14 spin-polarized electrons on Haldane's sphere at 2l = 21 with softened Coulomb repulsion

N = 14 spin-polarized electrons share the 22 orbitals of one Landau level on a sphere, a finite shell with l = 21/2. That is the value 2l = (3/2) N of the conjugate Laughlin ν = 2/3 state. With n_m the number of pairs of angular momentum 2l − m (m odd), and Haldane's pseudopotentials V_m as coefficients,
H = 0.405 n₁ + 0.2848 n₃ + 0.2347 n₅ + 0.2069 n₇ + 0.1892 n₉ + 0.1773 n₁₁ + 0.169 n₁₃ + 0.1632 n₁₅ + 0.1593 n₁₇ + 0.1569 n₁₉ + 0.156 n₂₁.
These are the rounded values for 1/√(r² + 1) (in units of e²/εℓ) in the n = 0 Landau level, with r the chord in magnetic lengths ℓ and radius √(21/2). There is no neutralizing background. Bound the ground-state energy E.

Bounds are rounded outwards (lower ones down, upper ones up), and the certificate's constant down. Gaps come from the printed numbers.

The 11 numbers n_m ≥ 0 sum to 91. Spread evenly over the pair states they give 22.340, the mean energy of all 319,770 states. The occupations 1001111111000001111110 of the L_z orbitals give E ≤ 21.873. An unrestricted determinant (0.2 s) gives E ≤ 21.779. The best vector in 8,512 occupation states (1 s) gives E ≤ 21.624. Gaps to the best upper bound are given as shares of the 0.716 gained below that mean.

Minimizing ⟨H⟩ over mean n_m, under conditions that every state obeys, bounds E from below. The rank-k density multipole has the square G_k = 14 + 2 Σ R_k(m) n_m ≥ 0, where the 6j symbol in R_k(m) = 22(−1)^m{21/2 21/2 21−m; 21/2 21/2 k} makes it a polynomial in x = (21 − m)(22 − m)/241.5 − 1: R₁ = x, R₂ = (483 x² + 2 x − 161)/320. The eight holes form h_m = n_m − (3/11) w_m ≥ 0 pairs in a channel of w_m states, so n₁ ≥ 123/11, n₃ ≥ 111/11, n₅ ≥ 9 and so on.
With G₁ alone, the minimum 19.355 has n₅ = 588/31 and n₇ ≈ 72.03, where R₁ ≈ 0.126, −0.130 and G₁ = 0. Dually, with rounded multipliers, every V_m ≥ 0.2210 + 0.1083 R₁, and Σ R_k n_m ≥ −7, so E ≥ 91·0.2210 − 7·0.1083 ≥ 19.352.
With G₁ and G₂ alone, the minimum 20.655 has n₃ ≈ 19.77, n₅ ≈ 49.72 and n₂₁ ≈ 21.51, where R₂ ≈ −0.239, −0.478, 1.000 and G₁ = G₂ = 0. Dually, again with rounded multipliers, every V_m ≥ 0.2409 + 0.1331 R₁ + 0.0482 R₂, so E ≥ 91·0.2409 − 7·0.1813 ≥ 20.652.
With G₁, …, G₃ alone, the minimum 21.209 has n₁ ≈ 1.47, n₃ ≈ 45.68, n₁₁ ≈ 23.41 and n₁₃ ≈ 20.44, where R₃ ≈ −0.083, −0.454, 0.420, 0.197 and G₁ = G₂ = G₃ = 0.
With G₁, …, G₄ alone, the minimum 21.420 has n₁ ≈ 6.08, n₃ ≈ 35.26, n₉ ≈ 23.76, n₁₁ ≈ 17.88 and n₂₁ ≈ 8.02, where R₄ ≈ −0.362, −0.180, −0.010, −0.349, 1.000 and G₁ = G₂ = G₃ = G₄ = 0.
Each row gives the bound, and the multipole that its minimum violates most, both from unrounded n_m.
conditions | E ≥ | gap | worst multipole | time
G_k, k ≤ 1 | 19.355 | 317% | G₂ = −73 | <1 ms
G_k, k ≤ 2 | 20.655 | 135% | G₃ = −67 | <1 ms
G_k, k ≤ 3 | 21.209 | 58% | G₄ = −37 | <1 ms
G_k, k ≤ 4 | 21.420 | 28% | G₁₁ = −26 | 2 ms
G_k, k ≤ 5 | 21.434 | 27% | G₈ = −25 | 2 ms
G_k, k ≤ 6 | 21.434 | 27% | G₈ = −25 | 2 ms
G_k, k ≤ 8 | 21.436 | 26% | G₉ = −27 | 2 ms
G_k, k ≤ 10 | 21.444 | 25% | G₁₁ = −12 | 3 ms
G_k, k ≤ 12 | 21.480 | 20% | G₁₅ = −1.9 | 4 ms
G_k, k ≤ 16 | 21.480 | 20% | G₁₉ = −0.49 | 5 ms
G_k, k ≤ 20 | 21.480 | 20% | all ≥ 0 | 7 ms
all G_k, holes | 21.580 | 6.1% | all ≥ 0 | 10 ms
Onsager's choice, subtracting the potential's own multipole expansion, gives 21.262 (gap 51%).

A rounded certificate for the full linear program subtracts
0.06835 G₁ + 0.02837 G₂ + 0.00757 G₃ + 0.00051 G₁₂ + 0.00136 G₁₃ + 0.03803 h₁ + 0.00053 h₉ + 0.00163 h₁₇ + 0.00109 h₁₉ + 0.00411 h₂₁
from H, leaving the constant −1.05078 and pair energies ≥ 0.24869. So E ≥ 91·0.24869 − 1.05078 ≥ 21.580. The best trial state's excess of 0.044 over that sits, by unrounded values, in G₃ (41%), G₂ (28%), G₁₃ (13%), h₁₇ (5%), G₁₂ (4%) and h₉ (3%), with the other 6% in smaller terms.

For cubic O, O†O + OO† has no three-body part, so it constrains the n_m too. Its positivity for O = a†a†a† (T1: 27 blocks up to 4×4, 60 ms) gives 21.581 (gap 6.0%). Adding O = a†a†a (T2: 31 blocks up to 11×11, 70 ms) gives 21.613 (gap 1.5%). In all, 21.613 ≤ E ≤ 21.624, with the lower bound from the run with T2, whose own certificate isn't printed.

The mean n_m for m ≤ 19 at each optimum, and the structure factor from all the unrounded n_m (uncertified):
m | x | spread evenly | linear program | + T1, T2 | best trial
1 | 0.74 | 16.15 | 11.18 | 11.18 | 11.20
3 | 0.42 | 14.58 | 14.87 | 17.46 | 17.95
5 | 0.13 | 13.00 | 21.67 | 15.14 | 14.17
7 | −0.13 | 11.42 | 8.22 | 11.25 | 11.13
9 | −0.35 | 9.85 | 6.82 | 9.05 | 9.61
11 | −0.54 | 8.27 | 7.23 | 8.10 | 8.42
13 | −0.70 | 6.70 | 8.54 | 7.15 | 7.06
15 | −0.83 | 5.12 | 8.37 | 5.62 | 5.43
17 | −0.92 | 3.55 | 2.45 | 3.75 | 3.66
19 | −0.98 | 1.97 | 1.36 | 1.94 | 1.97
G_k/14 for k = 1, …, 12, linear program: 0, 0, 0, 0.60, 1.64, 0.21, 0.21, 0.60, 0.68, 0.87, 0.15, 0.
+ T1, T2: 0.00, 0.02, 0.12, 0.62, 0.98, 0.71, 0.60, 0.50, 0.41, 0.33, 0.27, 0.25.
Best trial: 0.00, 0.03, 0.17, 0.56, 0.91, 0.81, 0.63, 0.47, 0.36, 0.29, 0.26, 0.26.

Adding ⟨H⟩ ≤ 21.624 and extremizing each quantity proves that every ground state has 11.18 ≤ ⟨n₁⟩ ≤ 11.44, 16.73 ≤ ⟨n₃⟩ ≤ 18.40, 8.07 ≤ ⟨G₅⟩ ≤ 18.11 and G₁ ≤ 0.160. As L(L + 1) = 120.75 G₁, its angular momentum is L ≤ 3, out of a possible 56.